Which solvable potential comes closest to a Coulomb-plus-square-root potential for bottomonium?

In the continuum in three dimensions, H = −0.2∇² + V(r), in GeV and GeV⁻¹, for two quarks of mass 5, with V(r) = −0.2/r + 0.7√r. With n radial nodes, bound the levels (n = 0, ℓ = 0), (n = 0, ℓ = 1), (n = 1, ℓ = 0) and (n = 0, ℓ = 2) by pointwise comparison with solvable potentials. Errors, in brackets, are relative to the kinetic energy.

Bounds are rounded outwards (lower ones down, upper ones up). Errors and the gap come from the printed numbers.

Let U be V plus the centrifugal term. If U − W ≥ c everywhere, min–max puts each level above c plus W's level, and U − W ≤ c puts it below. Each c is proved in interval arithmetic, for rounded parameters. Only some of the forms tried are listed. On each side the last is the best, leaving aside any that barely improves on a simpler one. Errors are measured from the middle of the node count's interval.

For n = 0, ℓ = 0, U = −0.2/r + 0.7√r, and a validated node count gives 0.7835 < E < 0.7836, with a kinetic energy near 0.301.
- The Coulomb form, W = 0.2[s(s − 1)/r² − b/r], has the level 0.2[−b²/(2n + 2s)²]. With s = 1 and b = 2.37: W = −0.474/r and U − W ≥ 0.9677, tightest at r ≈ 0.85. Adding 0.2[−(2.37/2)²] ≈ −0.2808 gives E ≥ 0.686 (32%).
- The Pöschl–Teller form, W = 0.2[α²s(s − 1)/sinh²(αr) − α²b(b + 1) sech²(αr)], has the level 0.2[−α²(b − s − 2n)²] if b > s + 2n. With α = 0.96, s = 0.8 and b = 1.8: W = −0.0294912/sinh²(0.96r) − 0.9289728 sech²(0.96r) and U − W ≥ 0.9161, tightest at r ≈ 0.30 and 1.4. Adding 0.2[−(0.96·1)²] ≈ −0.1843 gives E ≥ 0.731 (17%).
- From below, the search found no gain from moving s away from 1 in the Coulomb form.
- The oscillator form, W = 0.2[s(s − 1)/r² + b²r²], has the level 0.2[b(4n + 2s + 1)]. With s = 1 and b = 0.923: W = 0.1703858r² and U − W ≤ 0.3566, tightest at r ≈ 1.3. Adding 0.2[0.923·3] ≈ 0.5538 gives E ≤ 0.911 (42%).
- The trigonometric Rosen–Morse form, W = 0.2[s(s − 1)α²/sin²(αr) − bα cot(αr)], has the level 0.2[−b²/(2n + 2s)² + α²(n + s)²] inside a wall at π/α. With α = 0.9, s = 1.15 and b = 2.23: W = 0.027945/sin²(0.9r) − 0.4014 cot(0.9r) and U − W ≤ 0.785, tightest at r ≈ 0.38 and 1.6. Adding 0.2[1.035² − (2.23/2.3)²] ≈ 0.0262 gives E ≤ 0.812 (9.5%).
- From above, the search found no gain from moving s away from 1 in the oscillator form.
The gap is 27%. This is how far the two best curves lie from U:
r | 0.26 | 0.57 | 1.1 | 1.7 | 2.5
probability inside r | 2% | 15% | 53% | 84% | 98%
Pöschl–Teller, below | 0.009 | 0.049 | 0.013 | 0.016 | 0.142
trigonometric Rosen–Morse, above | 0.033 | 0.011 | 0.009 | 0.002 | 0.128

For n = 0, ℓ = 1, U = −0.2/r + 0.7√r + 0.4/r², and a validated node count gives 1.13865 < E < 1.13866, with a kinetic energy near 0.300.
- Coulomb, with s = 2 and b = 4.81: W = 0.4/r² − 0.962/r and U − W ≥ 1.3608, tightest at r ≈ 1.7. Adding 0.2[−(4.81/4)²] ≈ −0.2892 gives E ≥ 1.071 (23%).
- Pöschl–Teller, with α = 0.39, s = 1.68 and b = 4.95: W = 0.034751808/sinh²(0.39r) − 0.89594505 sech²(0.39r) and U − W ≥ 1.45457, tightest at r ≈ 1.1 and 2.5. Adding 0.2[−(0.39·3.27)²] ≈ −0.32528 gives E ≥ 1.1292 (3.2%).
- Oscillator, with s = 2 and b = 0.596: W = 0.4/r² + 0.0710432r² and U − W ≤ 0.6062, tightest at r ≈ 2.1. Adding 0.2[0.596·5] ≈ 0.5960 gives E ≤ 1.203 (21%).
- Trigonometric Rosen–Morse, with α = 0.48, s = 2.41 and b = 5.06: W = 0.156584448/sin²(0.48r) − 0.48576 cot(0.48r) and U − W ≤ 1.09942, tightest at r ≈ 1.1 and 2.5. Adding 0.2[1.1568² − (5.06/4.82)²] ≈ 0.04722 gives E ≤ 1.1467 (2.7%).

For n = 1, ℓ = 0, U = −0.2/r + 0.7√r, and a validated node count gives 1.2659 < E < 1.2660, with a kinetic energy near 0.331.
- Coulomb, with s = 1 and b = 4.75: W = −0.95/r and U − W ≥ 1.3536, tightest at r ≈ 1.7. Adding 0.2[−(4.75/4)²] ≈ −0.2820 gives E ≥ 1.071 (59%).
- Pöschl–Teller, with α = 0.51, s = 0.75 and b = 4.45: W = −0.00975375/sinh²(0.51r) − 1.26161505 sech²(0.51r) and U − W ≥ 1.3618, tightest at r ≈ 0.31 and 2.8. Adding 0.2[−(0.51·1.7)²] ≈ −0.1503 gives E ≥ 1.211 (17%).
- Oscillator, with s = 1 and b = 0.464: W = 0.0430592r² and U − W ≤ 0.7625, tightest at r ≈ 2.8. Adding 0.2[0.464·7] ≈ 0.6496 gives E ≤ 1.413 (44%).
- Trigonometric Rosen–Morse, with α = 0.55, s = 1.35 and b = 3.53: W = 0.02858625/sin²(0.55r) − 0.3883 cot(0.55r) and U − W ≤ 1.0865, tightest at r ≈ 0.46 and 3.1. Adding 0.2[1.2925² − (3.53/4.7)²] ≈ 0.2213 gives E ≤ 1.308 (13%).

For n = 0, ℓ = 2, U = −0.2/r + 0.7√r + 1.2/r², and a validated node count gives 1.36673 < E < 1.36674, with a kinetic energy near 0.324.
- Coulomb, with s = 3 and b = 7.49: W = 1.2/r² − 1.498/r and U − W ≥ 1.6252, tightest at r ≈ 2.4. Adding 0.2[−(7.49/6)²] ≈ −0.3117 gives E ≥ 1.313 (17%).
- Pöschl–Teller, with α = 0.27, s = 2.61 and b = 7.8: W = 0.061266618/sinh²(0.27r) − 1.0007712 sech²(0.27r) and U − W ≥ 1.75516, tightest at r ≈ 1.7 and 3.3. Adding 0.2[−(0.27·5.19)²] ≈ −0.39273 gives E ≥ 1.3624 (1.3%).
- Oscillator, with s = 3 and b = 0.468: W = 1.2/r² + 0.0438048r² and U − W ≤ 0.7569, tightest at r ≈ 2.7. Adding 0.2[0.468·7] ≈ 0.6552 gives E ≤ 1.413 (14%).
- Trigonometric Rosen–Morse, with α = 0.34, s = 3.66 and b = 8.22: W = 0.225087072/sin²(0.34r) − 0.55896 cot(0.34r) and U − W ≤ 1.31313, tightest at r ≈ 1.7 and 3.4. Adding 0.2[1.2444² − (8.22/7.32)²] ≈ 0.05750 gives E ≤ 1.3707 (1.2%).

By these comparisons, the step from (n = 0, ℓ = 1) up to (n = 1, ℓ = 0) is between 0.06 and 0.18, which proves their order.